Choosing moments to bound the energy of a 10-site piece of the triangular lattice in the Hubbard model

The sites, with one orbital each, lie on a triangular grid:

     1
   2   3       4
 5   6   7   8   9
              10

The 15 nearest-neighbour bonds are 1–2–3, 5–6–7–8–9–10, 1–3, 2–5, 2–6, 3–6, 3–7, 4–8, 4–9 and 8–10. The Hamiltonian is H = −t Σ hᵢⱼ + U Σ nᵢ↑nᵢ↓, where hᵢⱼ = Σσ (c†ᵢσ cⱼσ + h.c.) hops along a bond. Here t = −1 and U = 8, so energies are in units of |t|.

E₀ is the lowest energy of this finite lattice model with eight electrons. Which of 10 families of constraints raise a lower bound on it most?

Bounds are rounded outwards (lower ones down, upper ones up). Unless stated otherwise, gaps and percentages come from the printed numbers.

The one-electron levels are −2, −1.6180, −1.5034, −1.3514, −0.7891, 0, 0.6180, 0.7204, 2.6246 and 3.2990, so eight free electrons close a shell below a gap of 0.5623, at a total of −12.95. With the interaction, the best determinant found, with Sᶻ = 2, gives E₀ ≤ −6.2231, and a Lanczos vector of spin 0 over 44,100 determinants gives E₀ ≤ −7.1965. Their difference, 0.9734, serves as the correlation energy.

A ground state makes the matrix ⟨A†B⟩ positive semidefinite for A, B in any list of operators, and has ⟨A†(Σnᵢ − 8)⟩ = 0, so the least ⟨H⟩ under these conditions is a lower bound. The first list has 1, cᵢσ, nᵢ, nᵢ↑nᵢ↓, cᵢ↑cᵢ↓, the spins Sᵢ and their adjoints. Averaging over spin rotations and the four permutations of the sites that preserve H leaves 186 unknown moments, and the bound is −12.9068. No state has the optimal moments found. They make site 2 empty, single and double with probabilities p₀ = 0.000, p₁ = 1.000 and p₂ = 0.000, for which Cauchy–Schwarz limits √(⟨h₁₂⟩² + ⟨h₂₃⟩² + ⟨h₂₅⟩² + ⟨h₂₆⟩²) to √(8p₁)(√p₀ + √p₂) = 0.00, yet they have √(1.299² + 0.443² + 1.299² + 0.443²) = 1.94.

At site 7 the equations of motion are
  [c₇↑, H] = c₃↑ + c₆↑ + c₈↑ + 8n₇↓c₇↑,
  [n₇↓c₇↑, H] = 8n₇↓c₇↑ + (n₇↓c₃↑ − S⁻₇c₃↓ + c†₃↓c₇↑c₇↓) + (n₇↓c₆↑ − S⁻₇c₆↓ + c†₆↓c₇↑c₇↓) + (n₇↓c₈↑ − S⁻₇c₈↓ + c†₈↓c₇↑c₇↓).
They suggest some of these 10 candidates, each taken together with adjoints, spin-rotated images and i ↔ j:
- Hubbard operators: nᵢ↓cᵢ↑ on the 10 sites
- bond hops: c†ᵢσ cⱼσ′ on the 15 bonds
- bond pairs: cᵢσ cⱼσ′ on the 15 bonds
- spin-dressed electrons: Sᶻᵢcⱼ↑ + S⁻ᵢcⱼ↓ on the 15 bonds
- pair-dressed holes: c†ⱼ↓cᵢ↑cᵢ↓ on the 15 bonds
- spin-dressed Hubbard operators: Sᶻᵢ(nⱼ↓ − ½)cⱼ↑ + S⁻ᵢ(nⱼ↑ − ½)cⱼ↓ on the 15 bonds
- distant spin dressings: Sᶻᵢcₖ↑ + S⁻ᵢcₖ↓ on the 12 pairs i, k two bonds apart
- distant pair dressings: c†ₖ↓cᵢ↑cᵢ↓ on the 12 pairs i, k two bonds apart
- two-site density matrices: ρ ⪰ 0 on the 15 bonds
- stationarity conditions: ⟨[H, A†B]⟩ = 0, true of any eigenstate, for A and B of the form cᵢ↑ or nᵢ↓cᵢ↑

Each round tries every candidate left. The table gives the share of the remaining gap that it closes, and the best is kept. A row ends when its family is kept. We stop after six rounds. Figures for sets whose bounds aren't printed use unrounded values.

candidate | round 1 | round 2 | round 3 | round 4 | round 5 | round 6
Hubbard operators | 65% | 16% | 19%
bond hops | 66%
bond pairs | 22% | 21%
spin-dressed electrons | 0% | 10% | 10% | 49%
pair-dressed holes | 28% | 5% | 8% | 6% | 15% | 9%
spin-dressed Hubbard operators | 0% | 0% | 0% | 5% | 42%
distant spin dressings | 0% | 0.4% | 0.1% | 10% | 14% | 19%
distant pair dressings | 10% | 0.1% | 0.1% | 3% | 7% | 6%
two-site density matrices | 29% | 13% | 4% | 6% | 1% | 5%
stationarity conditions | 0% | 0.3% | 1% | 6% | 1% | 1%

round | added | moments | largest block | seconds for the kept set | E₀ ≥ | gap/correlation energy
1 | bond hops | 515 | 31 | 0.3 | −9.1589 | 202%
2 | bond pairs | 607 | 31 | 0.4 | −8.7552 | 160%
3 | Hubbard operators | 662 | 31 | 0.4 | −8.4634 | 130%
4 | spin-dressed electrons | 978 | 31 | 0.8 | −7.8369 | 66%
5 | spin-dressed Hubbard operators | 1519 | 48 | 2.1 | −7.5708 | 38%
6 | distant spin dressings | 2192 | 62 | 5.5 | −7.5009 | 31%

The spin-dressed electrons work together with the Hubbard operators: they raise the bound by 0.154 in round 3, but by 0.6265 in round 4. Once the bond hops are in, the gain from Hubbard operators falls from 3.688 to 0.307. Leaving one family out of the final set multiplies its gap by 1.21 (bond hops), 1.02 (bond pairs), 3.7 (Hubbard operators), 3.5 (spin-dressed electrons), 1.82 (spin-dressed Hubbard operators) and 1.23 (distant spin dressings).

Here are some uncertified moments of the optima found, beside the symmetry-averaged trial state's. Some spin correlations are left out.

moment | round 1 | round 2 | round 6 | trial state
⟨n₁⟩ | 0.808 | 0.805 | 0.843 | 0.857
⟨n₂⟩ | 0.806 | 0.817 | 0.818 | 0.849
⟨n₃⟩ | 0.806 | 0.805 | 0.795 | 0.782
⟨n₄⟩ | 0.782 | 0.801 | 0.788 | 0.766
⟨n₇⟩ | 0.794 | 0.772 | 0.798 | 0.824
⟨n₁↑n₁↓⟩ | 0.007 | 0.009 | 0.014 | 0.016
⟨n₂↑n₂↓⟩ | 0.013 | 0.018 | 0.033 | 0.043
⟨n₃↑n₃↓⟩ | 0.012 | 0.017 | 0.025 | 0.024
⟨n₄↑n₄↓⟩ | 0.008 | 0.007 | 0.009 | 0.008
⟨n₇↑n₇↓⟩ | 0.015 | 0.017 | 0.023 | 0.021
⟨h₁₂⟩ | −0.701 | −0.692 | −0.706 | −0.752
⟨h₁₃⟩ | −0.693 | −0.672 | −0.600 | −0.514
⟨h₂₃⟩ | −0.518 | −0.531 | −0.465 | −0.443
⟨h₃₆⟩ | −0.548 | −0.570 | −0.561 | −0.679
⟨h₃₇⟩ | −0.673 | −0.664 | −0.580 | −0.458
⟨S₁·S₂⟩ | – | – | −0.212 | −0.309
⟨S₁·S₃⟩ | – | – | −0.118 | −0.046
⟨S₂·S₃⟩ | – | – | −0.007 | 0.021
⟨S₃·S₆⟩ | – | – | −0.060 | −0.154

The mean occupations per one-electron orbital, each rounded on its own, are:

level | round 1 | round 2 | round 6 | trial state
−2.0000 | 1.933 | 1.911 | 1.584 | 1.524
−1.6180 | 1.508 | 1.620 | 1.481 | 1.504
−1.5034 | 1.595 | 1.603 | 1.462 | 1.494
−1.3514 | 1.352 | 1.461 | 1.404 | 1.477
−0.7891 | 0.322 | 0.383 | 0.718 | 0.621
0.0000 | 0.623 | 0.420 | 0.484 | 0.377
0.6180 | 0.293 | 0.144 | 0.340 | 0.341
0.7204 | 0.225 | 0.076 | 0.294 | 0.389
2.6246 | 0.051 | 0.118 | 0.113 | 0.126
3.2990 | 0.099 | 0.263 | 0.121 | 0.146

With the multipliers checked in interval arithmetic, the families kept give −7.5009 ≤ E₀ ≤ −7.1965. For other values of U, here is the bracket with the first list and Hubbard operators, and the share of it that one more family closes.

U | −8 | −2 | 1 | 2 | 4 | 16
E₀ ≤ | −35.972 | −17.043 | −11.440 | −10.247 | −8.645 | −6.283
E₀ ≥ | −37.181 | −17.579 | −11.643 | −10.821 | −9.892 | −8.763
bond hops | 11% | 15% | 25% | 26% | 24% | 10%
bond pairs | 0% | 0% | 0% | 0% | 0% | 0%
spin-dressed electrons | 16% | 33% | 71% | 70% | 68% | 65%
pair-dressed holes | 24% | 17% | 12% | 7% | 6% | 2%
spin-dressed Hubbard operators | 11% | 11% | 9% | 9% | 18% | 42%
distant spin dressings | 3% | 7% | 18% | 10% | 12% | 10%
distant pair dressings | 3% | 5% | 6% | 3% | 3% | 1%
two-site density matrices | 5% | 0% | 0.3% | 2% | 12% | 41%
stationarity conditions | 1% | 0.2% | 0.1% | 1% | 3% | 1%